Effective mass along ∇z from the ground state's density, in a monoclinic lattice with space group P2₁/c

In the infinite continuum, H = −∇² + (∇²√ρ)/√ρ has ground state √ρ, where

ρ = 1 + 0.3 C₁ + 0.7 C₂ − 0.5 C₃
C₁ = cos x
C₂ = sin x sin y
C₃ = cos y cos z

The coordinates are the phases of the reciprocal basis vectors, in which ∇² = ∂x² + 0.5∂x∂z + 1.25∂y² + 1.5∂z². For small k along ∇z the lowest band is φ|k|². Bound φ = m/m*, which is also a mean-field condensate's superfluid fraction at this density.

Bounds and percentage ranges are rounded outwards (lower limits down, upper ones up). Percentages come from the printed numbers.

For periodic u, the state √ρ exp(iκ(z + u)) has energy κ²J, where J = ⟨ρ|∇(z + u)|²⟩ is a mean over the cell. The best u is exact to order κ², so φ = min J/1.5. Subdividing the cell proves 0.06 ≤ ρ ≤ 1.94, so φ ≥ 0.06. By Cauchy–Schwarz, any conserved current also gives a lower bound. A uniform one gives φ ≥ 1/⟨1/ρ⟩ ≥ 0.66. At fixed z, ρ averages to 1, so no u(z) improves on φ ≤ 1.

Any u has a residual r = ∇·ρ∇(z + u), and correcting it would lower J by exactly ⟨r (−∇·ρ∇)⁻¹ r⟩. Replacing ρ there by its extremes puts the minimum between J − R/0.06 and J − R/1.94, where R = ⟨r (−∇²)⁻¹ r⟩. These 13 waves are needed, with −∇²f = tf:

wave | t | mean square
f₁ = sin x | 1 | 1/2
f₂ = cos x sin y | 2.25 | 1/4
f₃ = cos y sin z | 2.75 | 1/4
f₄ = sin y | 1.25 | 1/2
f₅ = sin(x − z) cos y | 3.25 | 1/4
f₆ = sin 2x | 4 | 1/2
f₇ = sin(x + z) cos y | 4.25 | 1/4
f₈ = cos 2x sin y | 5.25 | 1/4
f₉ = sin 2z | 6 | 1/2
f₁₀ = cos(x − z) sin 2y | 7 | 1/4
f₁₁ = cos(x + z) sin 2y | 8 | 1/4
f₁₂ = sin 2x cos 2y | 9 | 1/4
f₁₃ = cos 2y sin 2z | 11 | 1/4

∇z·∇C₁ = −0.25 f₁, ∇z·∇C₂ = 0.25 f₂ and ∇z·∇C₃ = −1.5 f₃. So u = 0 has r = −0.075 f₁ + 0.175 f₂ + 0.75 f₃ and R = 0.075²×(1/2)/1 + 0.175²×(1/4)/2.25 + 0.75²×(1/4)/2.75 ≈ 0.05735, giving 0.362 ≤ φ ≤ 0.981, which gains nothing from below. Next vary u in f₁, f₂ and f₃.

−∇·(C₁∇f₁) = f₆
−∇·(C₂∇f₁) = −f₈
−∇·(C₃∇f₁) = (3/8) f₅ + (5/8) f₇
−∇·(C₁∇f₂) = (5/8) f₄ + (13/8) f₈
−∇·(C₂∇f₂) = (1/2) f₆ − (9/8) f₁₂
−∇·(C₃∇f₂) = (13/16) f₁₀ + (15/16) f₁₁
−∇·(C₁∇f₃) = −(5/4) f₅ + (3/2) f₇
−∇·(C₂∇f₃) = (15/16) f₁₀ − (17/16) f₁₁
−∇·(C₃∇f₃) = (3/4) f₉ + (11/8) f₁₃

With coefficients c₁, c₂ and c₃, J = 1.5 + 0.075 c₁ − 0.0875 c₂ − 0.375 c₃ + 0.5 c₁² + 0.5625 c₂² + 0.6875 c₃². Near its minimum, u = −0.07 f₁ + 0.08 f₂ + 0.27 f₃ has J ≈ 1.4427 and
r = −0.005 f₁ − 0.005 f₂ + 0.0075 f₃ − 0.015 f₄ + 0.088125 f₅ − 0.007 f₆ − 0.143375 f₇ − 0.088 f₈ + 0.10125 f₉ − 0.1446875 f₁₀ + 0.2383125 f₁₁ + 0.063 f₁₂ + 0.185625 f₁₃.
Then R ≈ 0.00656 (its largest parts being 27% from f₁₁, 18% from f₇ and 13% from f₉), so 0.888 ≤ φ ≤ 0.960. The best u has the symmetry of ∇z·∇ρ, and all such waves up to a cutoff give:

symmetrized waves in u | J/1.5 ≤ | φ ≥ | φ ≤ | width/(1 − φ) | time
4 with t ≤ 2.75 | 0.962 | 0.888 | 0.960 | 161% | 13 ms
9 with t ≤ 5.75 | 0.961 | 0.906 | 0.959 | 119% | 0.9 ms
20 with t ≤ 8 | 0.958 | 0.935 | 0.957 | 49% | 4 ms
45 with t ≤ 14.25 | 0.9560 | 0.9493 | 0.9558 | 15% | 17 ms
100 with t ≤ 25.25 | 0.9555 | 0.9539 | 0.9555 | 3.6% | 2 ms
222 with t ≤ 43.25 | 0.95532 | 0.95507 | 0.95532 | 0.56% | 16 ms
497 with t ≤ 73.25 | 0.955293 | 0.955259 | 0.955292 | 0.074% | 64 ms

So 1.046800 ≤ m*/m ≤ 1.046837. The table's percentages take 1 − φ as 0.044708. Second order in ρ − 1 gives 1 − 0.05735/1.5, which is provably too high, by 14% to 15% of 1 − φ. Along ∇x, φ lies in [0.8824, 0.8826], so that direction is heavier. Along ∇y, φ lies in [0.8863, 0.8866], so that direction is heavier.

Changing the modulation gives:

ρ | second order | certified φ
1 + 0.15 C₁ + 0.35 C₂ − 0.25 C₃ | 0.9904 | [0.9901, 0.9902]
1 + 0.7 C₂ − 0.5 C₃ | 0.9636 | [0.9598, 0.9599]
1 + 0.3 C₁ − 0.5 C₃ | 0.9640 | [0.9610, 0.9611]
1 + 0.3 C₁ + 0.7 C₂ | 0.9959 | [0.9953, 0.9954]